Ising tetrahedron of four spins with a mode that stretches two bonds

With Pauli matrices X, Y, Z, and no cut-off on the quanta, whose energy is the unit,
H = h + a†a + gV(a + a†), g = 0.8,
h = X₁ + X₂ + X₃ + X₄ − 0.5(Z₁Z₂ + Z₁Z₃ + Z₁Z₄ + Z₂Z₃ + Z₂Z₄ + Z₃Z₄),
V = Z₁Z₂ + Z₃Z₄.
Enclose the lowest energy E.

Bounds are rounded outwards (lower ones down, upper ones up). Gaps come from the printed numbers.

h has the lowest level −4.615. With |A|² = A†A, dropping |a + gV|² leaves h − 0.64V² ≥ −6.532, where
V² = 2 + 2Z₁Z₂Z₃Z₄.
The bound ignores the commutators
C = [h, V] = −2i(Y₁Z₂ + Z₁Y₂ + Y₃Z₄ + Z₃Y₄),
D = [V, C] = −4(X₁ + X₂ + X₃ + X₄),
C†C = 16 + 8(X₁X₂ + X₃X₄) + 8(Y₁Z₂Y₃Z₄ + Y₁Z₂Z₃Y₄ + Z₁Y₂Y₃Z₄ + Z₁Y₂Z₃Y₄).

Eigenstates have ⟨[H, Va]⟩ = ⟨(C − V)a − gV²⟩ = 0. Adding cg times this and its adjoint turns the square into |a + g(1 − c)V − gcC|², and leaves h − g²[(1 + c²)V² − c(1 − c)D + c²C†C]. Its lowest level, a lower bound on E for any c, is at least −6.383 at c = 0.03, −6.311 at 0.05, −6.225 at 0.1, −6.276 at 0.15 and −6.490 at 0.2 (near the best of eleven values tried, 7 ms in all). For c = 0.1 the operator is
h − 0.6464V² + 0.0576D − 0.0064C†C = −1.3952 + 0.7696(X₁ + X₂ + X₃ + X₄) − 0.0512(X₁X₂ + X₃X₄) − 0.5(Z₁Z₂ + Z₁Z₃ + Z₁Z₄ + Z₂Z₃ + Z₂Z₄ + Z₃Z₄) − 0.0512(Y₁Z₂Y₃Z₄ + Y₁Z₂Z₃Y₄ + Z₁Y₂Y₃Z₄ + Z₁Y₂Z₃Y₄) − 1.2928Z₁Z₂Z₃Z₄.

The adiabatic bound works with the coordinate q = (a + a†)/2 instead. The zero-point energy of an oscillator of frequency κ gives a†a ≥ (1 − κ²)q² − (1 − κ)/2, and what is left can be minimized at each q. The lowest level of h + 1.6qV is concave in q, so it lies above its chords, and its slope is at most 3.2 in size. At q = −2, −1.75, …, 2 it is at least −9.87, −9.118, −8.377, −7.65, −6.944, −6.267, −5.635, −5.071, −4.615, −4.316, −4.218, −4.326, −4.609, −5.022, −5.529, −6.102, −6.724. With κ = 0.1 the worst piece is −4.015 + 2.908q + 0.99q² − 0.45, at q ≈ −1.469, so E ≥ −6.601. A finer and wider grid gives −6.600 at κ = 0.1, and a coherent state at q = −1.4375 gives E ≤ −6.126.

Ritz gives −5.262 with 1 quantum, −5.654 with 2, −6.026 with 4 and −6.1562 with 8. From below, E ≥ x if every 16×16 pivot Fₙ = h + n − x − (n + 1)g²VFₙ₊₁⁻¹V is positive, where a completed square shows Fₙ ≥ n/2 for large n. With that and Ritz at 26 quanta, E is in [−6.1588276, −6.1588275] (40 ms). Relative to the shift from h's level (≈ 1.54) the gaps are 24% (square), 4.3% (commutator) and 29% (adiabatic).

uncertified means | h | V² | D | C†C
lowest level at c = 0 | −4.42 | 3.30 | 9.13 | 18.85
at c = 0.1 | −4.16 | 3.57 | 6.45 | 19.15
Ritz state, with ⟨a†a⟩ ≈ 2.1 | −4.02 | 3.64 | 5.48 | 20.96

As g varies, with the lower bounds on the left:
g | square | commutator (c) | adiabatic (κ) | E | coherent state
0.2 | −4.721 | −4.684 (0.15) | −4.843 (0.75) | [−4.670, −4.669] | −4.654
0.4 | −5.052 | −4.913 (0.15) | −5.171 (0.5) | [−4.867, −4.866] | −4.820
0.6 | −5.641 | −5.392 (0.15) | −5.708 (0.25) | [−5.318, −5.317] | −5.266
0.8 | −6.532 | −6.225 (0.1) | −6.600 (0.1) | [−6.159, −6.158] | −6.126
1.2 | −9.354 | −9.112 (0.05) | −9.546 (0.05) | [−9.067, −9.066] | −9.055
1.6 | −13.609 | −13.450 (0.03) | −13.919 (0) | [−13.422, −13.421] | −13.415